Density-matrix bounds for H₂SiSiH⁻ as the Si1–Si2 bond stretches, (8e, 7o)

The model geometry is planar Cs, with these bond lengths in Å: Si1–Si2 2.19; Si1–H1 1.55; Si2–H2 1.52; Si2–H3 1.51. Angles: H2–Si2–Si1 131°, H3–Si2–Si1 125°, H1–Si1–Si2 89°. Dihedral: H2–Si2–Si1–H1 0°. From there Si1–Si2 is set to r = 1.9, 2.19, 2.6, 3.2, 3.7, 4.4 and 5.5 Å, the pieces moving rigidly. At each point H is the Coulomb Hamiltonian of 8 electrons in the 7 natural orbitals of a ¹A′ CASSCF/def2-SVP solution, with 12 inner orbitals (10 a′, 2 a″) kept full. This finite model is defined by its integrals in double precision, and its lower bounds say nothing about the continuum.

Orbitals at 2.19 Å (Cs labels; main atomic weights):
1 (a′): σ(Si1–Si2, Si1–H1); Si1 3s 69%, Si2 3p 16%
2 (a′): σ(Si1–H1); Si1 3p 54%, H1 1s 40%
3 (a′): σ(Si1–Si2); Si1 3p 47%, Si2 3s 17%, Si2 3p 16%
4 (a″): π(Si1–Si2); Si2 3p 57%, Si1 3p 42%
5 (a″): π*(Si1–Si2); Si1 3p 58%, Si2 3p 42%
6 (a′): σ*(Si1–Si2, Si1–H1); Si1 3p 55%, Si2 3s 18%
7 (a′): σ*(Si1–Si2, Si1–H1); Si1 3p 33%, H1 1s 27%, Si1 3s 18%

E(r) is H's lowest singlet eigenvalue, in millihartree (mEh) from −579.359 hartree. The correlation energy will mean its depth below the restricted Hartree–Fock solution of H that is reached from Φ, the closed-shell determinant of these orbitals with most weight in that state. How do the lower bounds hold up along this path, and do MP2 or coupled cluster fall below them?

Energy bounds are rounded outwards (lower ones down, upper ones up), and MP2, CCSD and CCSD(T) energies towards E. The bounds' gaps, and the percentages that follow, come from the printed numbers.

⟨H⟩ is linear in the one- and two-electron density matrices (the moments), so its minimum under conditions that every state obeys is a lower bound, here certified in interval arithmetic. The minimizing moments are called the optimum. With annihilators a, occupations n = a†a and their total N, ⟨B†B⟩ ≥ 0 for any linear combination B of monomials aa (D), a†a† (Q) or a†a (G). For aaa (T1) or a†aa (T2), the three-electron terms cancel in ⟨B†B + BB†⟩ ≥ 0. The moments are spin-invariant, and obey the sum rules ⟨X(N − 8)⟩ = ⟨XS_z⟩ = 0 for X = 1 or a†a.

Full CI gives the trial state Ψ (¹A′), which is numerically exact, so the gaps below are the lower bounds' own slack.
r | natural occupations | weight of Φ | correlation energy | E ≤
1.9 Å | 1.99 1.97 1.97 1.95 0.06 0.04 0.02 | 0.94 | 46.4 | −9.304
2.19 Å | 1.99 1.97 1.97 1.90 0.10 0.04 0.02 | 0.92 | 55.2 | −55.220
2.6 Å | 1.99 1.97 1.95 1.79 0.22 0.06 0.03 | 0.85 | 74.0 | −39.462
3.2 Å | 1.99 1.97 1.91 1.51 0.49 0.10 0.03 | 0.71 | 103 | 3.869
3.7 Å | 1.99 1.97 1.89 1.31 0.69 0.12 0.03 | 0.60 | 110 | 29.269
4.4 Å | 1.99 1.98 1.94 1.13 0.87 0.06 0.03 | 0.54 | 117 | 50.505
5.5 Å | 2.00 1.98 1.94 1.03 0.97 0.06 0.03 | 0.49 | 117 | 62.160

Lower bounds, with each gap as a share of the correlation energy:
r | DQ | DQG | DQG+T1 | DQG+T1+T2
1.9 Å | −110.3 (218%) | −18.13 (19%) | −12.29 (6.4%) | −9.455 (0.33%)
2.19 Å | −155.0 (181%) | −62.88 (14%) | −58.09 (5.2%) | −55.382 (0.29%)
2.6 Å | −177.7 (187%) | −48.96 (13%) | −43.54 (5.5%) | −39.779 (0.43%)
3.2 Å | −195.9 (194%) | −7.41 (11%) | −1.50 (5.2%) | 3.310 (0.54%)
3.7 Å | −211 (218%) | 17.12 (11%) | 23.76 (5.0%) | 28.782 (0.44%)
4.4 Å | −178 (195%) | 39.99 (9.0%) | 47.62 (2.5%) | 50.262 (0.21%)
5.5 Å | −204 (227%) | 49.02 (11%) | 59.99 (1.9%) | 62.028 (0.11%)
mean seconds | 0.05 | 0.09 | 0.2 | 1.3

Next is the DQG optimum, uncertified. An eigenvalue is the least value of a condition's mean square over B with coefficients of norm 1 (– if above −10⁻⁵).
r | DQG gap | largest difference from Ψ's occupations | T1 eigenvalue | T2 eigenvalue | gap closed by T1
1.9 Å | 8.826 | 0.017 | −0.011 | −0.017 | 66%
2.19 Å | 7.66 | 0.022 | −0.0091 | −0.013 | 63%
2.6 Å | 9.498 | 0.023 | −0.011 | −0.018 | 57%
3.2 Å | 11.279 | 0.033 | −0.022 | −0.029 | 52%
3.7 Å | 12.149 | 0.051 | −0.026 | −0.035 | 55%
4.4 Å | 10.515 | 0.048 | −0.025 | −0.036 | 73%
5.5 Å | 13.14 | 0.078 | −0.038 | −0.045 | 83%

At 2.19 Å, Ψ has the leading weights |2222000⟩ 0.919, |2220200⟩ 0.038, |2211110⟩ 0.011 (digits are occupations of that point's natural orbitals, in order). The DQG optimum violates T1, for example on orbitals 3 [σ(Si1–Si2)], 4 [π(Si1–Si2)], 5 [π*(Si1–Si2)] and 6, 7 [σ*(Si1–Si2, Si1–H1)]. Take B₁ = a₅↓a₅↑a₃↑, B₂ = a₇↑a₅↑a₄↓ and B₃ = a₆↑a₅↑a₄↓ (braces are anticommutators).
rounded mean of | Ψ | DQG
{B₁†, B₁} = n₃↑n₅↑n₅↓ + (1−n₃↑)(1−n₅↑)(1−n₅↓) = 1 − n₃↑ − n₅↑ − n₅↓ + n₃↑n₅↑ + n₃↑n₅↓ + n₅↑n₅↓ | 0.0474 | 0.0549
{B₂†, B₂} = n₄↓n₅↑n₇↑ + (1−n₄↓)(1−n₅↑)(1−n₇↑) | 0.0063 | 0.0047
{B₃†, B₃} = n₄↓n₅↑n₆↑ + (1−n₄↓)(1−n₅↑)(1−n₆↑) | 0.0043 | 0.0045
{B₁†, B₂} = [n₅↑ + (1−n₅↑)]a†₃↑a†₅↓a₇↑a₄↓ = a†₃↑a†₅↓a₇↑a₄↓ | −0.0053 | −0.0080
{B₁†, B₃} = [n₅↑ + (1−n₅↑)]a†₃↑a†₅↓a₆↑a₄↓ = a†₃↑a†₅↓a₆↑a₄↓ | 0.0075 | 0.0078
{B₂†, B₃} = [n₄↓n₅↑ − (1−n₄↓)(1−n₅↑)]a†₇↑a₆↑ = −(1 − n₄↓ − n₅↑)a†₇↑a₆↑ | 0.0019 | 0.0040
For B = B₁ + 3B₂ − 3B₃, the last column gives ⟨B†B + BB†⟩ = 0.0549 + 9×0.0047 + 9×0.0045 − 6×0.0080 − 6×0.0078 − 18×0.0040 = −0.0291, against 0.0318 in Ψ. Alone, this 3×3 block gives E ≥ −62.84, closing 0.5% of the gap.

That optimum also violates T2, for example on orbitals 1 [σ(Si1–Si2, Si1–H1)], 3 [σ(Si1–Si2)] and 4 [π(Si1–Si2)]. Take B₁ = a†₄↓a₃↑a₁↑ and B₂ = a†₁↓a₄↑a₁↑.
rounded mean of | Ψ | DQG
{B₁†, B₁} = n₁↑n₃↑(1−n₄↓) + (1−n₁↑)(1−n₃↑)n₄↓ = n₄↓ + n₁↑n₃↑ − n₁↑n₄↓ − n₃↑n₄↓ | 0.0414 | 0.0425
{B₂†, B₂} = n₁↑(1−n₁↓)n₄↑ + (1−n₁↑)n₁↓(1−n₄↑) | 0.0015 | 0.0007
{B₁†, B₂} = [n₁↑ + (1−n₁↑)]a†₁↓a†₃↑a₄↓a₄↑ = a†₁↓a†₃↑a₄↓a₄↑ | −0.0037 | −0.0074
In the last column the cross term's size exceeds the Cauchy–Schwarz limit √(0.0425×0.0007) = 0.0055. For B = B₁ + 5B₂, ⟨B†B + BB†⟩ = 0.0425 + 25×0.0007 − 10×0.0074 = −0.0140, against 0.0419 in Ψ. Alone, this 2×2 block gains next to nothing.

At 5.5 Å, where the DQG gap is largest in mEh, Ψ has the leading weights |2222000⟩ 0.493, |2220200⟩ 0.463, |2202020⟩ 0.014. The DQG optimum violates T2, for example on orbitals 4 [π(Si1–Si2)], 5 [π*(Si1–Si2)] and 6 [Si1 3p]. Take B₁ = a†₄↓a₆↑a₅↑, B₂ = a†₅↓a₆↑a₄↑ and B₃ = a†₅↓a₆↑a₅↑.
rounded mean of | Ψ | DQG
{B₁†, B₁} = (1−n₄↓)n₅↑n₆↑ + n₄↓(1−n₅↑)(1−n₆↑) = n₄↓ − n₄↓n₅↑ − n₄↓n₆↑ + n₅↑n₆↑ | 0.514 | 0.473
{B₂†, B₂} = n₄↑(1−n₅↓)n₆↑ + (1−n₄↑)n₅↓(1−n₆↑) | 0.484 | 0.423
{B₃†, B₃} = n₅↑(1−n₅↓)n₆↑ + (1−n₅↑)n₅↓(1−n₆↑) | 0.001 | 0.031
{B₁†, B₂} = −[n₆↑ + (1−n₆↑)]a†₅↑a†₅↓a₄↓a₄↑ = −a†₅↑a†₅↓a₄↓a₄↑ | 0.498 | 0.402
{B₁†, B₃} = −[n₅↑n₆↑ − (1−n₅↑)(1−n₆↑)]a†₅↓a₄↓ = (1 − n₅↑ − n₆↑)a†₅↓a₄↓ | 0.000 | 0.046
{B₂†, B₃} = [(1−n₅↓)n₆↑ − n₅↓(1−n₆↑)]a†₄↑a₅↑ = −(n₅↓ − n₆↑)a†₄↑a₅↑ | 0.000 | −0.044
For B = B₁ − B₂ − B₃, the last column gives ⟨B†B + BB†⟩ = 0.473 + 0.423 + 0.031 − 2×0.402 − 2×0.046 − 2×0.044 = −0.057, against 0.003 in Ψ. Alone, this 3×3 block gives E ≥ 50.23, closing 9.2% of the gap.

That optimum also violates T1, for example on orbitals 4 [π(Si1–Si2)], 5 [π*(Si1–Si2)] and 6 [Si1 3p]. Take B₁ = a₆↑a₅↓a₅↑, B₂ = a₆↑a₄↓a₄↑ and B₃ = a₆↑a₅↑a₄↓.
rounded mean of | Ψ | DQG
{B₁†, B₁} = n₅↑n₅↓n₆↑ + (1−n₅↑)(1−n₅↓)(1−n₆↑) = 1 − n₅↑ − n₅↓ − n₆↑ + n₅↑n₅↓ + n₅↑n₆↑ + n₅↓n₆↑ | 0.513 | 0.471
{B₂†, B₂} = n₄↑n₄↓n₆↑ + (1−n₄↑)(1−n₄↓)(1−n₆↑) | 0.483 | 0.423
{B₃†, B₃} = n₄↓n₅↑n₆↑ + (1−n₄↓)(1−n₅↑)(1−n₆↑) | 0.001 | 0.029
{B₁†, B₂} = [n₆↑ + (1−n₆↑)]a†₅↑a†₅↓a₄↓a₄↑ = a†₅↑a†₅↓a₄↓a₄↑ | −0.498 | −0.402
{B₁†, B₃} = −[n₅↑n₆↑ − (1−n₅↑)(1−n₆↑)]a†₅↓a₄↓ = (1 − n₅↑ − n₆↑)a†₅↓a₄↓ | 0.000 | 0.046
{B₂†, B₃} = −[n₄↓n₆↑ − (1−n₄↓)(1−n₆↑)]a†₄↑a₅↑ = (1 − n₄↓ − n₆↑)a†₄↑a₅↑ | 0.000 | 0.036
For B = B₁ + B₂ − B₃, the last column gives ⟨B†B + BB†⟩ = 0.471 + 0.423 + 0.029 − 2×0.402 − 2×0.046 − 2×0.036 = −0.045, against 0.001 in Ψ. Alone, this 3×3 block gives E ≥ 49.79, closing 5.9% of the gap.

MP2, CCSD (iterated from the CISD amplitudes) and CCSD(T) are floating-point values for the same H, on the restricted Hartree–Fock solution that Φ relaxes to. A value below a lower bound is marked with the first rung that shows it. Unmarked values lie above E.
r | HOMO–LUMO gap (hartree) | MP2 | CCSD | CCSD(T)
1.9 Å | 0.42 | 5.3 | −8.69 | −9.106
2.19 Å | 0.35 | −37.2 | −54.56 | −54.97
2.6 Å | 0.27 | −15.5 | −38.15 | −38.99
3.2 Å | 0.20 | 43.5 | 4.91 | 2.84 < DQG+T1+T2
3.7 Å | 0.16 | 90.9 | 31.9 | 18.7 < DQG+T1
4.4 Å | 0.13 | 110.3 | 50.651 | 46.6 < DQG+T1
5.5 Å | 0.10 | 119.2 | 62.175 | 57.8 < DQG+T1
CCSD(T) is below this H's exact energy at 3.2 Å, 3.7 Å, 4.4 Å and 5.5 Å, at 3.7 Å by at least 28.782 − 18.7 = 10.082 mEh (9.2% of the correlation energy).

One point's lower bound and another's upper bound enclose E(5.5 Å) − E(2.19 Å), which the trial energies put at 117.38.
conditions | at least | at most | width over that
DQG | 49.02 − (−55.220) = 104.24 | 62.160 − (−62.88) = 125.04 | 18%
DQG+T1 | 59.99 − (−55.220) = 115.21 | 62.160 − (−58.09) = 120.25 | 4.3%
DQG+T1+T2 | 62.028 − (−55.220) = 117.248 | 62.160 − (−55.382) = 117.542 | 0.25%
DQG proves that 2.19 Å is the lowest of these points in this orbital space, whereas DQ cannot rule out 1.9 Å, 2.6 Å, 3.2 Å, 3.7 Å, 4.4 Å or 5.5 Å.